Seven quantum particles joined as a network of 11 bonds: bounds from springs

Seven distinguishable particles of mass 1, except that number 6 has mass 10, move in the three-dimensional continuum at zero total momentum. They are bonded along 12, 14, 15, 23, 24, 25, 34, 35, 37, 45, 67, and H = Σpᵢ²/2mᵢ + Σ_bonds v(r), with ħ = 1. Bound the ground-state energy E for v = −1/√r and v = r.

Bounds are rounded outwards (lower ones down, upper ones up), and the constants in their formulas in the safe direction. Percentages come from the printed numbers.

If the kinetic energy is at least Σap², with each p conjugate to its bond, then E is at least the sum of the lowest levels e(a) of ap² + v. The naive split divides each particle's 1/2m equally among its bonds. Any springs kr²/2 on the bonds give a split that wastes nothing: if their ground state has ⟨r²⟩ = (3/2)D on a bond, then a = kD²/2 and p = Σₗ⟨rₗ·r⟩pₗ/⟨r²⟩ (optimized Hall–Post). In the tables D, a and e are rounded down in turn, and sums count each bond of a row. For k = 1 the normal modes' z = ω² solve (z − 5)²(10z⁴ − 111z³ + 380z² − 408z + 48) = 0, and are 0.134, 1.78, 3.64, 5, 5, 5.55, so Σω = ΣD ≈ 10.4.
bonds | naive a | D | a
12, 14, 15 | 1/6 + 1/8 = 7/24 | 0.958586 | 0.459443
23, 34, 35 | 1/8 + 1/8 = 1/4 | 0.928218 | 0.430794
24, 25, 45 | 1/8 + 1/8 = 1/4 | 0.894427 | 0.399999
37 | 1/8 + 1/4 = 3/8 | 1.180626 | 0.696938
67 | 1/20 + 1/4 = 3/10 | 0.910268 | 0.414293

For v = −1/√r, scaling gives e(a) ≥ −0.438042/a^(1/3). The best springs obey k ∝ 1/D^(5/4), solved by iteration (0.06 s) and rounded.
bond | naive e | e at k = 1 | tuned k | D | a | e
12 (×3) | −0.6606 | −0.56769 | 0.88 | 1.0080 | 0.4470 | −0.57291
23 (×3) | −0.6954 | −0.58000 | 0.93 | 0.9678 | 0.4355 | −0.57791
24 (×3) | −0.6954 | −0.59452 | 1 | 0.9119 | 0.4157 | −0.58694
37 | −0.6075 | −0.49407 | 0.52 | 1.5343 | 0.6120 | −0.51594
67 | −0.6544 | −0.58760 | 0.89 | 1.0009 | 0.4458 | −0.57342
Summing over bonds gives E ≥ −7.4161 (naive), −6.30830 (k = 1) and −6.30264 (tuned k). Parabolas α + 0.0555 kr²/2 that touch v lie above it, so envelope theory gives Σα + (3/2)Σω ≤ −8.6455 + 14.6791 × √0.0555, and E ≤ −5.1873. A Gaussian with variances sD has ⟨H⟩ ≤ 3.6698/s − 9.4490/s^(1/4), so E ≤ −6.1189 at s = 1.8. Write it as exp(−ρ²/4s). Any function of this hyperradius ρ sees at most −0.81552∇² − 19.118/√ρ in 18 dimensions, the operator that reproduces those terms, so E ≤ −6.1522.
Thus −6.30264 ≤ E ≤ −6.1522. Relative to the best upper bound, the three splits fall short by 21%, 2.5% and 2.4%, and the envelope misses by 16%. Tuning the springs closes 4% of the gap left at k = 1.

For v = r, scaling gives e(a) ≥ 2.3381 a^(1/3). The best springs obey k ∝ 1/√D, solved by iteration (0.06 s) and rounded.
bond | naive e | e at k = 1 | tuned k | D | a | e
12 (×3) | 1.550 | 1.80415 | 0.96 | 0.974002 | 0.455366 | 1.79880
23 (×3) | 1.472 | 1.76584 | 0.98 | 0.939377 | 0.432390 | 1.76802
24 (×3) | 1.472 | 1.72272 | 1 | 0.899842 | 0.404857 | 1.72967
37 | 1.686 | 2.07297 | 0.84 | 1.266655 | 0.673854 | 2.04983
67 | 1.565 | 1.74300 | 0.98 | 0.929825 | 0.423641 | 1.75601
Summing over bonds gives E ≥ 16.733 (naive), 19.69410 (k = 1) and 19.69531 (tuned k). Parabolas α + 0.82 kr²/2 that touch v lie above it, so envelope theory gives Σα + (3/2)Σω ≤ 6.950 + 15.363 × √0.82, and E ≤ 20.862. A Gaussian with variances sD has ⟨H⟩ ≤ 3.8407/s + 17.241 √s, so E ≤ 19.753 at s = 0.583. Functions of its hyperradius see at most −0.85349∇² + 4.1206 ρ in 18 dimensions, so E ≤ 19.740.
Thus 19.69531 ≤ E ≤ 19.740. Relative to the best upper bound, the three splits fall short by 15%, 0.23% and 0.23%, and the envelope misses by 5.7%. Tuning the springs closes 3% of the gap left at k = 1.